Eight spin-½ bosons on Haldane's sphere at 2l = 4 with V₀, V₁ and V₂ repulsion, total spin 1

N = 8 spin-½ bosons share the 5 orbitals of one Landau level on a sphere, a finite shell with l = 2. That is the value 2l = (1/2) N of the bosonic integer Hall ν = 2 state. With n_m the number of pairs of angular momentum 2l − m (spin triplets for even m, singlets otherwise), and Haldane's pseudopotentials V_m as coefficients,
H = n₀ + 0.4 n₁ + 0.1 n₂.
Bound the lowest energy E with total spin S = 1.

After allowing for any numerical error, bounds are rounded outwards (lower ones down, upper ones up), and the certificate's constant down. Gaps come from the printed numbers.

The 5 numbers n_m ≥ 0 sum to 28, of which S(S + 1)/2 + 3N(N − 2)/8 = 19 are triplets. Spread evenly over the pair states they give 14.55, the mean energy of all 1,260 states with S = S_z = 1. The best S = 1 vector in 344 occupation states (30 ms) gives E ≤ 10.76. Gaps to the upper bound are given as shares of the 3.79 gained below that mean.

Minimizing ⟨H⟩ over mean n_m, under conditions that every state obeys, bounds E from below. The rank-k density multipole has the square G_k = 8 + 2 Σ R_k(m) n_m ≥ 0, where the 6j symbol in R_k(m) = 5(−1)^m{2 2 4−m; 2 2 k} makes it a polynomial in x = (4 − m)(5 − m)/12 − 1: R₁ = x, R₂ = (12 x² + x − 4)/7. The spin density gives G′_k = 24 + 2 (Σ_triplet − 3 Σ_singlet) R_k n_m ≥ 0.
With G₁ alone, the minimum 9.74 has n₀ = 33/7, n₁ = 9 and n₂ = 100/7, where R₁ ≈ 0.667, 0, −0.500 and G₁ = 0.
With G₁ and G₂ alone, the minimum 10.22 has n₀ = 43/7, n₁ = 7, n₂ = 90/7 and n₃ = 2, where R₂ ≈ 0.286, −0.571, −0.214, 0.500 and G₁ = G₂ = 0.
Each row gives the bound, and the multipole that its minimum violates most (relative to its constant term), both from unrounded n_m.
conditions | E ≥ | gap | worst multipole | time
G_k, k ≤ 1 | 9.74 | 27% | G₂ = −5.7 | <1 ms
G_k, k ≤ 2 | 10.22 | 14% | all ≥ 0 | <1 ms
all G_k, G′_k | 10.22 | 14% | all ≥ 0 | <1 ms

A rounded certificate for the full linear program subtracts
0.349 G₁ + 0.085 G₂ − 0.011 (triplets − 19)
from H, leaving the constant −3.6810 and pair energies ≥ 0.4964. So E ≥ 28·0.4964 − 3.6810 ≥ 10.21. The best trial state's excess of 0.55 over that sits, by unrounded values, in G₂ (70%), G₁ (22%) and n₄ (6%), with the other 2% in smaller terms. The unrounded certificate, which isn't printed, proves the stronger 10.22.

In all, 10.22 ≤ E ≤ 10.76, with the lower bound from the unrounded certificate.

The mean n_m at each optimum, and the structure factor from all the unrounded n_m (uncertified):
m | x | spread evenly | linear program | best trial
0 | 0.67 | 11.40 | 6.14 | 7.14
1 | 0 | 6.30 | 7.00 | 6.26
2 | −0.50 | 6.33 | 12.86 | 11.10
3 | −0.83 | 2.70 | 2.00 | 2.74
4 | −1.00 | 1.27 | 0 | 0.76
G_k/8 for k = 1, …, 4, linear program: 0, 0, 2.32, 1.47.
Best trial: 0.04, 0.55, 1.96, 1.43.

The same conditions, spin by spin:
S | E ≥ | E ≤
0 | 10.23 | 10.54
1 | 10.22 | 10.76
2 | 10.20 | 10.81
3 | 10.17 | 10.69
4 | 10.51 | 10.91
No spin is excluded for the ground state. A Zeeman term −B S_z forces S = 4 when B > 0.74.